Moment hierarchy for a compass–Heisenberg-type model on an eight-coordinated hexagonal net, K = (1, 1), J = 0.1

Spins 1/2 with Pauli matrices σ = (X, Y, Z) sit on an infinite eight-coordinated hexagonal net. Its 3D cell has six sites (A1 to A6), and A2(−1,−1,−1) is A2 shifted by (−1,−1,−1) cells. Each cell's 24 bonds form two symmetry classes:
class 1, K₁ = 1: x-bonds A1–A2, A1–A2(−1,−1,−1), A3–A5(−1,0,0), A3–A5(0,0,−1), A4–A6(0,−1,0), A4–A6(0,0,−1); y-bonds A1–A2(0,0,−1), A1–A2(−1,−1,0), A3–A5, A3–A5(−1,0,−1), A4–A6, A4–A6(0,−1,−1) (making sheets)
class 2, K₂ = 1: z-bonds A1–A3, A1–A3(1,2,0), A1–A4, A1–A4(−1,1,0), A2–A5(1,1,0), A2–A5(0,2,0), A2–A6(−1,0,0), A2–A6(1,1,0), A3–A4, A3–A4(−2,−1,0), A5–A6, A5–A6(−1,−2,0) (making sheets)
H = Σ K σᵞᵢσᵞⱼ + J Σ σᵢ·σⱼ counts each bond once, with J = 0.1. Here γ is the bond's own axis. Bound the ground-state energy per site, e.

Bounds and proved ranges are rounded outwards (lower ends down, upper ends up). Gaps and percentages come from the printed numbers.

Let k₁, k₂ be the means of ⟨σᵞσᵞ⟩ over each class and c₁, c₂ those of ⟨σ·σ⟩ over each class. Then e = 2k₁ + 2k₂ + 0.2 c₁ + 0.2 c₂. A symmetry that permutes the bonds' axes permutes X, Y and Z with them, by a rotation that includes time reversal if the permutation is odd. One bond is diagonal in Bell states, with levels −1.3, −0.9, 1.1, 1.1. Term by term, e ≥ −4 × 1.3 = −5.2000.

Any state bounds e from above. These repeat a unit along the given cell vectors, perhaps with commuting or disjoint gates on top, so that interval arithmetic can evaluate them on the infinite lattice.
optimized unit | repeated by | e ≤
six unentangled spins | (1,0,0) (0,1,0) (0,0,1) | −1.3 + 10⁻⁶
six spins with 24 commuting gates exp(−iθSᶻSᶻ), one a bond, in local axes | (1,0,0) (0,1,0) (0,0,1) | −1.6207
one 12-site cluster | (1,1,−1) (1,0,0) (0,1,1) | −1.4609
one 12-site cluster joined by three 4-site gates | (1,1,−1) (1,0,0) (0,1,1) | −1.5730

The matrix ⟨P†Q⟩ over any list of operators is positive semidefinite in every state. A ground state averaged over symmetries keeps its energy, so entries can be equated under translations and 24 point operations, and many vanish or coincide by spin symmetries and time reversal. Optimizing over the remaining entries, or moments, is a semidefinite program, whose dual certificate is verified in interval arithmetic. The list is centred on A1, with 1 included, and reach is the sum of an operator's sites' distances from the centre, in bonds. For example, with A1, A2, A2(0,0,−1), A3 as sites 0 to 3, the matrix's real part includes
P \ Q | X₀ | X₁ | X₂ | iZ₀Y₂ | iZ₀Y₃
X₀ | 1 | k₁ | ⟨X₀X₂⟩ | k₁ | ⟨Y₀Y₃⟩
X₁ | k₁ | 1 | ⟨X₁X₂⟩ | 0 | 0
X₂ | ⟨X₀X₂⟩ | ⟨X₁X₂⟩ | 1 | −⟨Z₀Z₂⟩ | 0
iZ₀Y₂ | k₁ | 0 | −⟨Z₀Z₂⟩ | 1 | ⟨Y₂Y₃⟩
iZ₀Y₃ | ⟨Y₀Y₃⟩ | 0 | 0 | ⟨Y₂Y₃⟩ | 1

rung | operators added (how many) | moments | e ≥ | relative gap to −1.6207 | uncertified k₁, k₂, c₁, c₂ | seconds
1 | X, Y, Z to reach 1 (27); H's own bond strings to reach 1 (24) | 30 | −2.1677 | 34% | −0.56, −0.31, −1.27, −0.82 | <0.1
2 | X, Y, Z to reach 3 (549); H's own bond strings to reach 2 (30) | 918 | −2.1677 | 34% | −0.56, −0.31, −1.27, −0.82 | 2
3 | other Pauli strings on bonds to reach 2 (60) | 959 | −1.8410 | 14% | −0.49, −0.25, −1.12, −0.69 | 2
4 | H's own bond strings to reach 4 (270) | 4353 | −1.8410 | 14% | −0.49, −0.25, −1.12, −0.69 | 28

Starting from rung 3's −1.8410, each group of operators is either dropped or extended by one shell:
operators | e ≥ if dropped | next reach (how many) | moments | e ≥ if extended
X, Y, Z | −2.1677 | not run | – | –
H's own bond strings | −1.8410 | 3 (186) | 2985 | −1.8410
other Pauli strings on bonds | −2.1677 | not run | – | –

Rung 3 raises the −5.2000 found by hand to −1.8410, with a separate certificate that isn't printed. So −1.8410 ≤ e ≤ −1.6207, which is 0.3207 to 0.5410 below the unentangled state's −1.3. Minimizing and maximizing a mean under rung 3 and e ≤ −1.6207 bounds it too.
symmetry-averaged mean | rung 4, uncertified | best trial state | proved range
k₁ | −0.487 | −0.496 | −0.613 to −0.280
k₂ | −0.253 | −0.144 | −0.334 to −0.036
c₁ | −1.116 | −1.076 | not run
c₂ | −0.687 | −0.630 | −0.980 to 0.421

At other values of J, rung 3 and a state with commuting gates, its repeating unit and angles chosen afresh for each row, give these bounds, beside the rung's uncertified means:
J | e ≥ | e ≤ | relative gap | k₁ | k₂ | c₁ | c₂
−0.5 | −2.2820 | −2.0189 | 13% | −0.44 | −0.18 | 0.22 | 0.82
−0.3 | −1.8926 | −1.6709 | 13% | −0.47 | −0.20 | 0.13 | 0.77
−0.1 | −1.5782 | −1.4075 | 12% | −0.49 | −0.24 | −0.005 | 0.61
0.3 | −2.6066 | −2.3147 | 13% | −0.47 | −0.24 | −1.25 | −0.72
0.5 | −3.3992 | −3.0163 | 13% | −0.46 | −0.24 | −1.27 | −0.72
0.9 | −5.0010 | −4.4256 | 13% | −0.45 | −0.24 | −1.28 | −0.72